Raising a lower bound a few operators at a time: one Cl–O σ bond and three lone pairs of methyl hypochlorite with its O–Cl bond stretched to 1.95 Å

Methyl hypochlorite (CH₃ClO, SMILES COCl), with its O–Cl bond stretched from 1.71 to 1.95 Å. Its heavy atoms lie in the xy plane. We keep 8 electrons in 5 atom-centred combinations of RHF/6-31G* orbitals, and freeze the other 26. They are 1 = pz(O), 2 = p(O→Cl), 3 = p(Cl→O), 4 = p(Cl), 5 = pz(Cl).

Let a_p and b_p remove an up and a down electron from orbital p, and E_pq = a_p†a_q + b_p†b_q. Then H = Σ h_pq E_pq + ½ Σ (pq|rs) (E_pq E_rs − δ_qr E_ps) is defined by these rounded integrals, with h_pq = h_qp and (pq|rs) = (qp|rs) = (rs|pq). Any others are set to zero. That can drop small repulsion integrals, apart from their mean field, which we add to h. With that and the rounding, this H is only a model of the active space. Energies are in millihartree.
h11 = −3330, h22 = −3551, h33 = −3397, h44 = −3166, h55 = −3169, h15 = −38, h23 = −196, h24 = −2, h34 = −1
(11|11) = 785, (11|22) = 727, (11|33) = 305, (11|44) = 248, (11|55) = 250, (22|22) = 851, (22|33) = 353, (22|44) = 274, (22|55) = 274, (33|33) = 574, (33|44) = 483, (33|55) = 483, (44|44) = 532, (44|55) = 473, (55|55) = 533
(12|12) = 45, (13|13) = 2, (23|23) = 11, (34|34) = 34, (35|35) = 33, (45|45) = 30
(11|15) = −5, (11|23) = −12, (22|15) = −2, (22|23) = −7, (33|15) = 4, (33|23) = 17, (44|23) = 4, (44|34) = −2, (55|23) = 4
(12|35) = 5, (13|35) = 3, (15|23) = 2

E₀ is the lowest energy of this finite-basis H for 8 electrons with total spin 0. ⟨H⟩ is linear in the moments γ_pq = ⟨E_pq⟩ and Γ(pq|rs) = ⟨E_pq E_rs⟩ − δ_qr γ_ps, the spin-free one- and two-electron reduced density matrices (RDMs). As H is real, we can take the state to be real, with γ_pq = γ_qp and Γ(pq|rs) = Γ(rs|pq) = Γ(qp|sr). Minimizing ⟨H⟩ over all values of the moments that meet a chosen set of necessary conditions is a semidefinite program, and gives a lower bound (the variational 2-RDM method, or bootstrap).

Our operators are the excitations E_pq, the triplet excitations M_pq = √6 b_p†a_q, the singlet pairs S_pq = b_q a_p + b_p a_q, the triplet pairs T_pq = √6 a_q a_p, the hole pairs S† and T†, and c_p = √2 a_p and c†. The square roots only clear fractions. Averaging a state over all directions of its spin leaves γ and Γ unchanged, so we always do so, for trial states too. Then γ and Γ determine the averages of our operators' products. Normal ordering gives
⟨E_pq†E_rs⟩ = δ_pr γ_qs + Γ(qp|rs)
⟨M_pq†M_rs⟩ = 3δ_pr γ_qs − Γ(qp|rs) − 2Γ(qs|rp)
⟨S_pq†S_rs⟩ = Γ(pr|qs) + Γ(ps|qr)
⟨T_pq†T_rs⟩ = Γ(pr|qs) − Γ(ps|qr)
⟨c_p†c_q⟩ = γ_pq
For holes, replace γ_pq by 2δ_pq − γ_pq, and add 2δ_pq w_rs + 2δ_rs w_pq − δ_ps w_rq − δ_rq w_ps to each Γ(pq|rs), where w = δ − γ.

The N-representability conditions that we impose are:
- Sum rules, two for the number of electrons and one for the total spin: R = Σ γ_pp − 8, R_pq = Σ_r Γ(pq|rr) − 7γ_pq and V_pq = Σ_r Γ(pr|rq) + 2γ_pq are zero.
- Box bounds: 0 ≤ γ_pp ≤ 2, 0 ≤ Γ(pp|qq) ≤ 4, and any other γ is within ±1 and Γ within ±2.
- ⟨A†A⟩ ≥ 0 for each single operator A above.
- The square O†O has ⟨O†O⟩ ≥ 0 for every real combination O of the operators in a chosen basis, so that their moment matrix ⟨A†B⟩ is positive semidefinite. It has a block for each type of operator, and the constant 1 counts as type E. Complete blocks give the P (S, T), Q (S†, T†) and G (E, M) conditions. With only two holes, Q alone would already be exact.

This H is small enough to diagonalize, so we do that first. To make a trial state, we take the main kets of the exact lowest state, and optimize and round their amplitudes. This trial state, which we don't normalize, gives an upper bound. In its kets, pq creates the singlet pair a_p†b_q† + a_q†b_p†, and pp creates a_p†b_p†.
ψ = 100|11 23 44 55⟩ + 67|11 22 44 55⟩ + 63|11 33 44 55⟩ − 5|22 33 44 55⟩ − 3|11 22 33 44⟩ − 3|11 22 33 55⟩ − 2|15 22 33 44⟩
Its energy is U ≈ −15520.232, and its correlation energy, counted from the determinant of its most occupied natural orbitals, is 40. The orbitals hold 2.00, 1.02, 0.98, 2.00 and 2.00 electrons. By the gap we mean U minus the lower bound, and by a gain or loss a rise or fall of the lower bound. We also solve with complete blocks beforehand, and use that bound and E₀ to judge our progress and decide when to stop.

We start with the operators that act on a single orbital:
Complete blocks: c, c†
Block E: 1, E11, E22, E33, E44, E55
Block M: M11, M22, M33, M44, M55
Block S: S11, S22, S33, S44, S55
Block S†: S11†, S22†, S33†, S44†, S55†
The bound is then −15864.

At each step we look for single operators or small groups that would rule out the current minimizer, and shortlist them, mainly by cheap estimates that use ψ. We try each candidate by solving again, and keep the one that raises the bound most per operator. Those that we show or work through are picked afterwards: the winner, and a sample that favours large gains and violations. Choices are made before rounding, and ties or very near ties are broken arbitrarily. Gains, losses and computed bounds follow from the rounded gaps, so a very small gain or loss shows as zero. Moments, matrix entries, weights and other diagnostics are each rounded from unrounded values, so they can disagree in the last digits, or show as zero when small. Numbers are computed in floating point unless they are called proved. Proved bounds are rounded outwards, and the windows between them come from the printed numbers, as do percentages. By the minimizer we mean the optimal moments, taken near their analytic centre if they aren't unique.

In tables, O combines the new operators, and perhaps some already in the basis, so that its square has a negative average at the minimizer.

Steps 1 and 2, showing only what we keep:
step | gap | add | O | ⟨O†O⟩ | in ψ | gain
1 | 344 | E23 | E22 − 0.8 E23 | −2.5 | 0.20 | 94
2 | 249.6 | M23 | M23 − 0.6 M22 | −2.2 | <0.01 | 89.6

The dual solution is a certificate: it writes ⟨H⟩ as the bound plus nonnegative terms, such as weighted squares. A term's slack is its value in ψ, so the slacks add up to the gap and show where the bound, or ψ, falls short. In a tight certificate, an operator's square can therefore have a large weight only if the operator nearly annihilates ψ. A certificate's split into squares isn't unique, so squares that we quote in different places can come from different splits.

Step 3. The gap is 160.0. We try 26 candidates, and show 9.
The off-diagonal moments that lower the minimizer's energy most, relative to ψ, are Γ(12|35) = −2 (0.00 in ψ; coefficient 10 in ⟨H⟩, counting every term with this moment), Γ(11|15) = 2 (0.00 in ψ; coefficient −10 in ⟨H⟩) and Γ(12|53) = −2 (−0.01 in ψ; coefficient 10 in ⟨H⟩).
add | O | ⟨O†O⟩ | in ψ | gain
E15 | E15 + 0.8 E33 − 0.6 E11 | −5.4 | 0.37 | 51.3
E15, E32, E51 | E15 + E32 + 0.9 E51 − 0.7 E11 | −12 | 1.1 | 65.6
E32 | E22 − E55 + 0.8 E32 | −0.66 | 0.19 | 5.5
M15 | M15 − 0.7 M23 − 0.7 M33 | −16 | 0.1 | 61.5
M32 | M23 − M32 + M33 | −1.4 | 0.19 | 27.3
M43 | M43 + M44 | −12 | <0.1 | 8.0
M51 | M11 + 0.9 M51 | −10 | <0.1 | 33.5
S15 | S33 + 0.9 S15 | −4.7 | 2.2 | 18.8
S15† | S15† + S33† | −7.7 | 0.67 | 30.6
We keep M15, which moves an electron from pz(Cl) to pz(O) and flips its spin. Since M15 puts an electron into the nearly full pz(O), it nearly annihilates ψ, and its square averages to only 0.0053 there. The new certificate has M15 in the square of M23 − 0.88 M15 − 0.67 M11 + 0.6 M33, with weight 2.8, and its cross terms with M15 supply all of the coefficient 6 of Γ(13|35) in ⟨H⟩.

Step 4. The gap is 98.5. We try 25 candidates, and show 11.
(a) The minimizer has Γ(15|33) = −2 (0.00 in ψ; coefficient 8 in ⟨H⟩), Γ(15|22) = 2 (0.00 in ψ; coefficient −4 in ⟨H⟩), γ22 = 1.15, γ33 = 1.23, γ55 = 1.71, Γ(15|51) = −1.62, Γ(22|22) = 0.30, Γ(22|33) = 1.31 and Γ(33|33) = 0.58. For O = E15 − 0.7 E22 + 0.7 E33,
⟨O†O⟩ = [γ55 + Γ(15|51)] + 0.49[γ22 + Γ(22|22)] + 0.49[γ33 + Γ(33|33)] − 1.4Γ(15|22) + 1.4Γ(15|33) − 0.98Γ(22|33) = 0.09 + 0.71 + 0.89 − 2.80 − 2.80 − 1.28 = −5.19, against 0.58 in ψ.
Adding E15 would constrain Γ(15|33), Γ(15|22) and Γ(15|32), whose box-bound terms have slack 10 + 8 + 2 = 20. It gains 21.5.
(b) The minimizer has Γ(15|23) = −2 (0.00 in ψ; coefficient 4 in ⟨H⟩), Γ(11|55) = 3.25, Γ(13|25) = 0 and Γ(23|32) = 0.18. For O = M15 − 0.9 M32,
⟨O†O⟩ = [3γ55 − 2Γ(11|55) − Γ(15|51)] + 0.81[3γ22 − 2Γ(22|33) − Γ(23|32)] + 1.8[2Γ(13|25) + Γ(15|23)] = 0.25 + 0.53 − 3.60 = −2.82, against 0.77 in ψ.
Adding M32 would constrain Γ(15|23), whose box-bound term has slack 8. It gains 29.7.
Gains from other candidates: E32 → 7.8; E51 → 26.4; M24 → 0.0; M43 → 8.0; S15 → 8.0; S34 → 3.6; S15† → 12.7; S23† → 29.0; T12† and T25† → 8.8.
We keep M32, which moves an electron from p(O→Cl) to p(Cl→O) and flips its spin. The operator M32 − M33 takes an electron from the antibonding combination of p(O→Cl) and p(Cl→O), φ2 − φ3 (where φ_p is orbital p), which holds only 0.09 electrons. So its square averages to only 0.23 in ψ, against 0.94 for M32 alone. The new certificate has M32 in the square of M32 − 0.88 M33 − 0.79 M23 − 0.73 M11 + …, with weight 58, and its cross terms with M32 supply −309 of the coefficient −392 of γ23 in ⟨H⟩.

Step 5. The gap is 68.8. We try 24 candidates.
Slack in each block or other part of the certificate, leaving out any that rounds to zero: box bounds 68, E 1.
Terms with most slack, taking at most one from each block: 10(2 + Γ(12|53)) has 20; 6.0(2 + Γ(13|53)) has 12; 5.0(2 + Γ(15|33)) has 10.
Off the diagonal, the energy is lowered most by Γ(12|53) = −2 (−0.01 in ψ; coefficient 10 in ⟨H⟩), Γ(15|33) = −2 (0.00 in ψ; coefficient 8 in ⟨H⟩) and Γ(13|53) = −2 (0.01 in ψ; coefficient 6 in ⟨H⟩).
As a check, we then solve for each operator not yet in block E, with these gains: E12 → 0.0; E13 → 0.0; E14 → 0.0; E15 → 19.8; E21 → 0.0; E24 → 0.0; E25 → 0.0; E31 → 0.0; E32 → 0.2; E34 → 7.6; E35 → 0.0; E41 → 0.0; E42 → 0.0; E43 → 8.0; E45 → 0.0; E51 → 26.0; E52 → 0.0; E53 → 0.0; E54 → 0.0.
And for each not yet in block M: M12 → 0.0; M13 → 0.0; M14 → 0.0; M21 → 0.0; M24 → 0.0; M25 → 0.0; M31 → 0.0; M34 → 7.9; M35 → 0.0; M41 → 0.0; M42 → 0.0; M43 → 8.0; M45 → 0.0; M51 → 0.2; M52 → 0.0; M53 → 0.0; M54 → 0.0.
The best of these is also the best of our candidates. We keep E51, which moves an electron from pz(O) to pz(Cl). Since E51 puts an electron into the nearly full pz(Cl), it nearly annihilates ψ, and its square averages to only 0.0012 there. The new certificate has E51 in the square of E51 + 0.81 E55 + 0.17 E33 − 1.26 + …, with weight 15, and its cross terms with E51 supply 5.0 of the coefficient 8 of Γ(15|33) in ⟨H⟩.

Step 6. The gap is 42.8. We try 23 candidates, and show 8.
Slack by part: box bounds 41.9, E 0.6, M 0.1, S† 0.1, c† 0.1.
Off the diagonal, the energy is lowered most by Γ(12|53) = −2 (−0.01 in ψ; coefficient 10 in ⟨H⟩), Γ(13|53) = −2 (0.01 in ψ; coefficient 6 in ⟨H⟩) and Γ(12|35) = −1.01 (0.00 in ψ; coefficient 10 in ⟨H⟩).
The minimizer has Γ(13|53) = −2 (0.01 in ψ; coefficient 6 in ⟨H⟩), γ33 = 0.99, γ55 = 2.00, Γ(11|33) = 1.96, Γ(13|31) = −0.98, Γ(33|55) = 1.97 and Γ(35|53) = −0.98. For O = M13 − 0.8 M35,
⟨O†O⟩ = [3γ33 − 2Γ(11|33) − Γ(13|31)] + 0.64[3γ55 − 2Γ(33|55) − Γ(35|53)] + 4.8Γ(13|53) = 0.03 + 1.95 − 9.60 = −7.62, against 2.0 in ψ.
Adding M13 and M35 would constrain Γ(13|53), whose box-bound term has slack 12.1. They gain 11.6, though neither helps alone.
Other candidates:
add | O | ⟨O†O⟩ | in ψ | gain
E12, E13, E35 | E35 + 0.8 E12 + 0.8 E13 | −5.4 | 1.0 | 29.5
E12, E35 | E12 + 0.8 E35 | −2.5 | 0.63 | 18.6
M24 | M23 + 0.5 M33 − 0.4 M24 | −0.49 | 0.51 | 0.0
M43 | M43 + M44 | −12 | <0.1 | 8.0
S15 | S33 + 0.8 S15 | −4.6 | 1.9 | 8.8
S15† | S15† + 0.9 S33† | −6.7 | 0.54 | 12.1
S34† | S34† − S44† | −8.1 | <0.01 | 8.0
We keep S15†, which puts a singlet pair into pz(O) and pz(Cl).

Step 7. The gap is 30.7. We try 23 candidates, and show 9.
(a) The minimizer has Γ(12|53) = −2 (−0.01 in ψ; coefficient 10 in ⟨H⟩), γ11 = 1.99, γ33 = 0.99, Γ(12|21) = −1.02 and Γ(35|53) = −0.98. For O = E53 + 0.8 E21,
⟨O†O⟩ = [γ33 + Γ(35|53)] + 0.64[γ11 + Γ(12|21)] + 1.6Γ(12|53) = 0.01 + 0.62 − 3.20 = −2.57, against 0.61 in ψ.
Adding E21 and E53 would constrain Γ(12|53), whose box-bound term has slack 19.9. They gain 19.2, though neither helps alone.
(b) The minimizer has γ22 = 1.02 and γ55 = 2.00. For O = E12 + 0.8 E35,
⟨O†O⟩ = [γ22 + Γ(12|21)] + 0.64[γ55 + Γ(35|53)] + 1.6Γ(12|53) = 0.00 + 0.65 − 3.20 = −2.55, against 0.63 in ψ.
Adding E12 and E35 would constrain Γ(12|53), whose box-bound term has slack 19.9. They gain 18.7, though neither helps alone.
(c) The minimizer has Γ(34|44) = 2 (0.00 in ψ; coefficient −4 in ⟨H⟩), γ34 = −0.02, γ44 = 2.00, Γ(33|44) = 1.97, Γ(34|43) = −0.98 and Γ(44|44) = 2.00. For O = M43 + M44,
⟨O†O⟩ = [3γ33 − 2Γ(33|44) − Γ(34|43)] + [3γ44 − 3Γ(44|44)] + 2[3γ34 − 3Γ(34|44)] = 0.01 + 0.00 − 12.12 = −12.11, against less than 0.1 in ψ.
Adding M43 would constrain Γ(34|44), whose box-bound term has slack 8.0. It gains 8.0.
Gains from other candidates: E32 → 2.2; E34 → 7.6; S23† → 0.1; S34† → 8.0; T13† and T25† → 2.0; T15† and T23† → 0.0.
We keep E21 and E53.

Step 8. The gap is 11.50. We try 29 candidates, and show 7.
Terms with most slack: 4.0(2 − Γ(34|44)) has 8.0; 1.0(2 − Γ(15|32)) has 2.0.
Off the diagonal, the energy is lowered most by Γ(12|35) = −1.01 (0.00 in ψ; coefficient 10 in ⟨H⟩), Γ(34|44) = 2 (0.00 in ψ; coefficient −4 in ⟨H⟩), Γ(12|53) = −0.11 (−0.01 in ψ; coefficient 10 in ⟨H⟩) and γ15 = 0.010 (0.001 in ψ; coefficient −76 in ⟨H⟩).
The minimizer has Γ(15|32) = 2 (0.00 in ψ; coefficient 4 in ⟨H⟩), γ33 = 1.00, γ55 = 1.99, Γ(15|51) = −1.97 and Γ(23|32) = 0.67. For O = E15 − 0.7 E23,
⟨O†O⟩ = [γ55 + Γ(15|51)] + 0.49[γ33 + Γ(23|32)] − 1.4Γ(15|32) = 0.02 + 0.82 − 2.80 = −1.96, against 0.83 in ψ.
Adding E15 would constrain Γ(15|32), whose box-bound term has slack 2.0. It gains 1.94.
Other candidates:
add | O | ⟨O†O⟩ | in ψ | gain
E12 | E12 + E53 | −2.0 | <0.01 | 2.01
E34 | E34 − E44 + 0.8 E55 | −3.6 | 1.2 | 7.63
M34 | M44 + 0.8 M34 | −7.7 | 2.0 | 7.94
S34† | S34† − S44† | −8.1 | <0.01 | 7.98
M43 | M43 + M44 | −12 | <0.1 | 7.98
T13†, T25† | T13† + T25† | −6.0 | 0 | 2.01
We keep S34†, which puts a singlet pair into p(Cl→O) and p(Cl).

Step 9. The gap is 3.52. We try 26 candidates, and show 8.
Terms with most slack: 1.0(2 − Γ(15|32)) has 2.0; the square of E11 + 0.55 E22 − 0.24 E23 − 2.45 + … with weight 65 has 0.7.
(a) The minimizer has Γ(15|32) = 2 (0.00 in ψ; coefficient 4 in ⟨H⟩), γ33 = 1.00, γ55 = 1.99, Γ(15|51) = −1.97 and Γ(23|32) = 0.67. For O = E15 − 0.7 E23,
⟨O†O⟩ = [γ55 + Γ(15|51)] + 0.49[γ33 + Γ(23|32)] − 1.4Γ(15|32) = 0.02 + 0.82 − 2.80 = −1.96, against 0.83 in ψ.
Adding E15 would constrain Γ(15|32), whose box-bound term has slack 2.00. It gains 1.94.
(b) The minimizer has γ11 = 1.99 and γ22 = 1.03. For O = E51 − 0.7 E32,
⟨O†O⟩ = [γ11 + Γ(15|51)] + 0.49[γ22 + Γ(23|32)] − 1.4Γ(15|32) = 0.02 + 0.83 − 2.80 = −1.95, against 0.84 in ψ.
Adding E32 would constrain Γ(15|32), whose box-bound term has slack 2.00. It gains 2.47.
(c) The minimizer has Γ(11|22) = 2.03, Γ(12|21) = −1.02, Γ(12|35) = −1.01, Γ(33|55) = 1.97 and Γ(35|53) = −0.98. For O = M12 + M53,
⟨O†O⟩ = [3γ22 − 2Γ(11|22) − Γ(12|21)] + [3γ33 − 2Γ(33|55) − Γ(35|53)] − 2[Γ(12|35) + 2Γ(15|32)] = 0.05 + 0.04 − 5.98 = −5.89, against 0.01 in ψ.
Adding M12 and M53 would constrain Γ(15|32), whose box-bound term has slack 2.00. They gain 1.97, though neither helps alone.
Gains from other candidates: E12 → 2.01; E35 → 0.84; S13† and S25† → 1.93; S23† → 0.19; T13† and T25† → 2.01.
We keep E32, which moves an electron from p(O→Cl) to p(Cl→O). The operator E32 − E33 takes an electron from the antibonding combination of p(O→Cl) and p(Cl→O), φ2 − φ3, which holds only 0.09 electrons. So its square averages to only 0.28 in ψ, against 1.7 for E32 alone. The new certificate has E32 in the square of E22 + 0.7 E11 + 0.36 E32 − 0.24 E33 + 0.016 E55 − 2.12 + …, with weight 254, and its cross terms with E32 supply 2.9 of the coefficient 8 of Γ(23|55) in ⟨H⟩.

If a square averages to −v at the minimizer, forcing it up to zero should raise the bound by about kv²/2, where k is its stiffness. A new operator often gains more than that, since it allows other squares too. One extra solve gives the stiffness of every square: 1/k = gᵀ(∇²Φ)⁻¹g, where g is the gradient of that average with respect to the independent moments, and Φ = −μ Σ log det is the interior-point solver's barrier, summed over the blocks and scalar inequalities, at the central path's point with μ = gap/200. These estimates can be a poor guide, so we leave them out at steps where box bounds account for much of the gap, and out of a step's table, or its set of worked examples, if that has an estimate far above the gap.

Step 10. The gap is 1.052. We try 27 candidates, and show 12.
Terms with most slack: the square of E22 + 0.69 E11 − 0.45 E23 − 2.06 + … with weight 235 has 0.41; the square of S55† + 0.93 S11† + 0.73 S15† + 0.71 S44† + … with weight 40 has 0.21.
(a) The minimizer has γ33 = 0.995 (0.984 in ψ) and γ23 = 0.907 (0.912 in ψ; coefficient −392 in ⟨H⟩). For A = T12† and B = T13†,
⟨A†A⟩ = 6 − 3γ11 − 3γ22 + Γ(11|22) − Γ(12|21) = 0
⟨A†B⟩ = −3γ23 + Γ(11|23) − Γ(12|31) = 0.034, ⟨B†B⟩ = 6 − 3γ11 − 3γ33 + Γ(11|33) − Γ(13|31) = 0
So O = A − B has ⟨O†O⟩ = −0.068, against 0 in ψ.
Adding T12† and T13† would give the enlarged matrix the lowest eigenvalue −0.034, whose eigenvector's square has stiffness 1200, which suggests a gain of 0.69. They gain 0.465.
(b) The minimizer has Γ(12|53) = −0.073 (−0.01 in ψ; coefficient 10 in ⟨H⟩), γ11 = 1.996, γ33 = 0.995, Γ(12|21) = −1.01, Γ(12|31) = −0.92, Γ(13|31) = −0.99, Γ(13|53) = 0 and Γ(35|53) = −0.990. For O = E53 + 0.4 E21 + 0.3 E31,
⟨O†O⟩ = [γ33 + Γ(35|53)] + 0.16[γ11 + Γ(12|21)] + 0.09[γ11 + Γ(13|31)] + 0.8Γ(12|53) + 0.6Γ(13|53) + 0.24Γ(12|31) = 0.005 + 0.158 + 0.091 − 0.058 + 0.000 − 0.221 = −0.025, against 0.025 in ψ.
Adding E31 would give eigenvalue −0.023 and stiffness 940, so we expect 0.25. It gains 0.368.
Gains from other candidates: E12 → 0.013; E13 → 0.002; E15 → 0.109; E42 → 0.000; E52 → 0.072; M12 and M13 → 0.295; M34 → 0.032; M43 → 0.000; M51 → 0.180; S23† → 0.114.
We keep E31, which moves an electron from pz(O) to p(Cl→O). The operator E31 + E21 puts an electron into the bonding combination of p(Cl→O) and p(O→Cl), φ3 + φ2, which already holds 1.91 electrons. So its square averages to only 0.17 in ψ, against 1.0 for E31 alone. The new certificate has E31 in the square of E53 + 0.13 E21 + 0.11 E31, with weight 40.

Step 11. The gap is 0.684. We try 26 candidates, and show 8.
Slack by part: E 0.50, M 0.01, S† 0.10, c† 0.07.
Terms with most slack: the square of E22 + 0.7 E11 − 0.46 E23 − 2.05 + … with weight 227 has 0.40; the square of S55† + 0.84 S44† + 0.81 S11† + 0.12 S33† + … with weight 53 has 0.10.
add | lowest eigenvector of the enlarged matrix | eigenvalue −v | eigenvector's square in ψ | k | kv²/2 | gain
E15 | 0.7 E15 − 0.4 E22 + 0.4 E33 + 0.3 E23 + … | −0.033 | 0.0015 | 26 | 0.014 | 0.057
E43 | 0.8 E43 − 0.5 E22 + 0.3 E55 − 0.2 E33 + … | −0.015 | 0.0030 | 0.0021 | <0.001 | 0.000
M12, M13 | 0.7 M13 + 0.7 M12 | −0.020 | 0.0061 | 1900 | 0.38 | 0.237
M12, M13, M53 | 0.7 M12 − 0.6 M53 + 0.3 M13 | −0.063 | 0.0062 | 26 | 0.052 | 0.251
M34 | 0.9 M44 − 0.3 M11 − 0.3 M55 + 0.03 M34 + … | −0.0031 | 0.0032 | 6.7 | <0.001 | 0.031
S23† | 0.5 S11† + 0.5 S23† + 0.4 S22† + 0.4 S33† + … | −0.081 | 0.0003 | 0.0010 | <0.001 | 0.013
T12†, T13† | 0.7 T12† − 0.7 T13† | −0.030 | 0 | 1700 | 0.77 | 0.435
T25†, T35† | 0.7 T25† + 0.7 T35† | −0.014 | 0 | 460 | 0.045 | 0.045
We keep T12† and T13†.

With 13 operators added, the bound is −15520.481 and the gap is 0.249. We stop here, because little is left to gain in this way.

To judge what completing one block would gain, we can add up kv²/2 over the negative eigenvectors that it would have at the last minimizer:
block | lowest eigenvalue | Σ kv²/2 | gain
E | −0.021 | <0.001 | 0.140
M | −0.073 | <0.001 | 0.113
S | −0.0038 | <0.001 | 0.000
S† | −0.070 | <0.001 | 0.159
T | 0.019 | 0 | 0.000
T† | −0.037 | 0.028 | 0.045
Completing every block, which gives all of P, Q and G, would leave a gap of 0.022. Adding the T1 and T2 conditions as well, ⟨O†O + OO†⟩ ≥ 0 for every cubic O, would leave 0.022.

To see which of the first 10 choices still matter, we take each out of the final basis in turn:
operators | gain when added | loss if removed now
E23 | 94 | 8.18
M23 | 89.6 | 45.2
M15 | 61.5 | 32.3
M32 | 29.7 | 23.24
E51 | 26.0 | 27.97
S15† | 12.1 | 0.170
E21, E53 | 19.2 | 19.82
S34† | 7.98 | 7.98
E32 | 2.47 | 2.101
E31 | 0.368 | 0.338

For a proof in whole numbers, we take the conditions that we chose, and leave out operators or split blocks wherever that loses little. We then search for whole numbers near their sum-of-squares certificate for 100⟨H⟩, by lattice reduction and simulated annealing, having found nothing good enough for 20⟨H⟩ or 40⟨H⟩. Each Gram matrix Z below is given by its lower triangle. It is positive semidefinite, since in Gaussian elimination no pivot is negative, and a zero pivot has only zeros beside it, and so Σ Z_AB ⟨A†B⟩ ≥ 0.

1: 23576
E22: −17372 14406
E33: 9518 −8083 4606
E23: 8958 −7542 4260 3961
E32: −8473 6994 −3938 −3665 3402
E11: −7818 5553 −3043 −2857 2721 2632
E51: −1871 −200 250 200 −50 847 1779
Pivots: 23576, 1605, 51, 0.13, 0.02, 0.02, 12

E53: 3716
E21: 500 68
E31: 418 57 48
Pivots: 3716, 0.72, 0.19

M33: 8674
M11: 6896 5972
M55: 4088 3582 4118
M32: −4217 −2769 −1463 2876
M23: 3891 3276 1463 −1835 2133
M22: 3414 2989 2180 −1145 1329 1812
M15: −150 −153 1092 0 −250 0 825
Pivots: 8674, 490, 1966, 122, 59, 0.004, 1.1

S44†: 15591
S55†: 750 15253
S11†: 0 0 12576
S15†: 0 1638 −903 4654
S34†: −100 0 0 0 3775
S22†: 0 0 1125 0 0 799
S33†: 850 825 50 −59 0 −645 692
Pivots: 15591, 15217, 12576, 4413, 3774, 697, 0.09

T12†: 23834
T13†: −957 813
Pivots: 23834, 775

c4†: 5069
c3†: 300 18
c2†: 200 12 8
Pivots: 5069, 0.25, 0

Single squares, with |O|² = O†O: 23204|S45†|² + 7591|S35†|² + 11298|S12†|² + 16147|T23†|²
Sum rules: −124067 R + 14920 R11 + 17520 R22 + 800 R23 + 34645 R33 + 9880 R44 + 14240 R55 + 14462 V11 + 14462 V22 + 14087 V33 − 14462 V44 − 5742 V55
Subtract the averages of all these from 100⟨H⟩. For example, these coefficients of 100⟨H⟩ split as follows:
γ23: −39200 = −21990 (E) − 17328 (M) + 5742 (T†) − 24 (c†) − 5600 (sum rules)
Γ(11|23): −2400 = −272 (E) − 1014 (M) − 1914 (T†) + 800 (sum rules)
Γ(12|21): 4500 = 68 (E) − 11956 (M) + 11298 (single squares) − 23834 (T†) + 28924 (sum rules)
Γ(34|43): 3400 = 3775 (S†) − 375 (sum rules)
Γ(45|54): 3000 = 23204 (single squares) − 20204 (sum rules)
The remainder is −1551754 − 27γ11 − 37γ44 − 37γ55 − 24Γ(44|55), which by the box bounds is at least −1552052.
So E₀ ≥ −1552052/100. The computed bound was −15520.481, so this shorter proof gives up 0.039.

With the trial state, we have proved −15520.520 ≤ E₀ ≤ −15520.232, a window of 0.288, or 0.72% of ψ's correlation energy. Our earlier diagonalization gave E₀ ≈ −15520.254, so the lower bound is off by 0.266 and the upper by 0.022.